Certified bond orders and spin correlations of a square antiprism in the attractive Hubbard model

The eight sites have one orbital each, and the 16 bonds are 1–2–…–8, 1–3, 1–7, 1–8, 2–4, 2–8, 3–5, 4–6, 5–7 and 6–8. The Hamiltonian is H = −t Σ hᵢⱼ + U Σ nᵢ↑nᵢ↓, where hᵢⱼ = Σσ (c†ᵢσ cⱼσ + h.c.) hops along a bond. Here t = 1 and U = −4, so energies are in units of t.

Consider the lowest state of this finite lattice model with seven electrons and total spin S = Sᶻ = 1/2, or the equal mixture if there are several. We bound its expectation values of seven local operators X, such as h₁₂, n₁↑n₁↓ and S₁·S₂. A bond's order is ⟨hᵢⱼ⟩/2.

Bounds are rounded outwards (lower ones down, upper ones up). Ratios and percentages come from the printed numbers.

The one-electron levels are −4, −1.414 (twice), 0, 1.414 (twice) and 2 (twice), so seven free electrons leave an open shell, with one in the orbital at 0. Site by site, the frontier orbital is (0.35, −0.35, 0.35, −0.35, 0.35, −0.35, 0.35, −0.35) at 0. A Lanczos vector of spin 1/2 over 3920 determinants shows that the lowest doublet has ⟨H⟩ ≤ −20.9159, against −19.6568 for the best determinant found, a correlation energy of 1.2591. So that doublet's ⟨X⟩ lies between the least and greatest values over all moments that obey its ceiling on ⟨H⟩, make ⟨A†B⟩ a positive semidefinite matrix, and have ⟨A†Z⟩ = 0 for Z = Σnᵢ − 7 and the total Sᶻ − 1/2 and S⁺. They are also invariant under the 16 permutations of the sites that preserve H. A and B run over 1, cᵢσ, nᵢ, nᵢ↑nᵢ↓, cᵢ↑cᵢ↓ and the spins Sᵢ and the families below, together with adjoints, spin-rotated images and i ↔ j.

level | added | moments | ⟨H⟩ ≥ | room under the ceiling | room/correlation energy | seconds for all X
1 | nᵢ↓cᵢ↑ on the 8 sites | 59 | −21.9237 | 1.0078 | 80% | 1.2
2 | c†ⱼ↓cᵢ↑cᵢ↓ on the 16 bonds; nᵢcⱼ↑ on the 16 bonds | 342 | −21.2795 | 0.3636 | 29% | 7.7
3 | c†ᵢσ cⱼσ′ and cᵢσ cⱼσ′ on the 16 bonds; c†ₖ↓cᵢ↑cᵢ↓ on the 12 pairs i, k two bonds apart; nᵢcₖ↑ on the 12 pairs i, k two bonds apart; Sᶻᵢcⱼ↑ + S⁻ᵢcⱼ↓ on the 16 bonds | 1000 | −21.0632 | 0.1473 | 12% | 100
4 | stationarity conditions, ⟨[H, A†B]⟩ = 0, true of any eigenstate, for A and B of the form cᵢ↑ or nᵢ↓cᵢ↑ | 1000 | −21.0600 | 0.1441 | 11% | 110

Each end of each interval on ⟨X⟩ has its own verified certificate.

X | free electrons | level 1 | level 2 | level 3 | level 4 | symmetry-averaged trial state
h₁₂ | 0.957 | [0.41, 1.05] | [0.59, 0.95] | [0.717, 0.909] | [0.748, 0.884] | 0.861
h₁₃ | 0.750 | [0.34, 0.96] | [0.53, 0.84] | [0.602, 0.754] | [0.615, 0.739] | 0.689
h₁₂ − h₁₃ | 0.207 | [−0.50, 0.67] | [−0.21, 0.38] | [−0.008, 0.266] | [0.018, 0.254] | 0.172
n₁↑n₁↓ | 0.188 | [0.232, 0.353] | [0.239, 0.324] | [0.248, 0.306] | [0.259, 0.292] | 0.266
S₁·S₂ | −0.080 | [−0.24, 0.18] | [−0.23, 0.17] | [−0.0634, −0.0228] | [−0.0570, −0.0304] | −0.0448
S₁·S₃ | −0.047 | [−0.24, 0.25] | [−0.23, 0.24] | [−0.053, −0.010] | [−0.048, −0.015] | −0.031
S₁·S₅ | 0.000 | [−0.24, 0.25] | [−0.23, 0.24] | [−0.047, 0.050] | [−0.046, 0.049] | −0.002

Level 1 proves that the interaction raises ⟨n₁↑n₁↓⟩. Level 3 proves that the interaction raises ⟨S₁·S₂⟩. Level 4 proves that ⟨h₁₂⟩ > ⟨h₁₃⟩. No level proves that the interaction raises ⟨S₁·S₃⟩, as in the trial state. Subtracting level 4's intervals of h₁₂ and h₁₃ would give [0.009, 0.269], 1.10 times as wide as bounding the difference itself. Stationarity narrows the intervals by 2% for S₁·S₅ up to 43% for n₁↑n₁↓.

A worse trial state raises the ceiling. At level 3 the interval for h₁₃ then grows like this:

ceiling raised by | room | interval | width/√room
0 | 0.1473 | [0.602, 0.754] | 0.40
0.1 | 0.2473 | [0.566, 0.776] | 0.42
0.4 | 0.5473 | [0.472, 0.834] | 0.49
2 | 2.1473 | [0.140, 0.999] | 0.59

From the first row to the third, the width goes as the room to the power 0.66.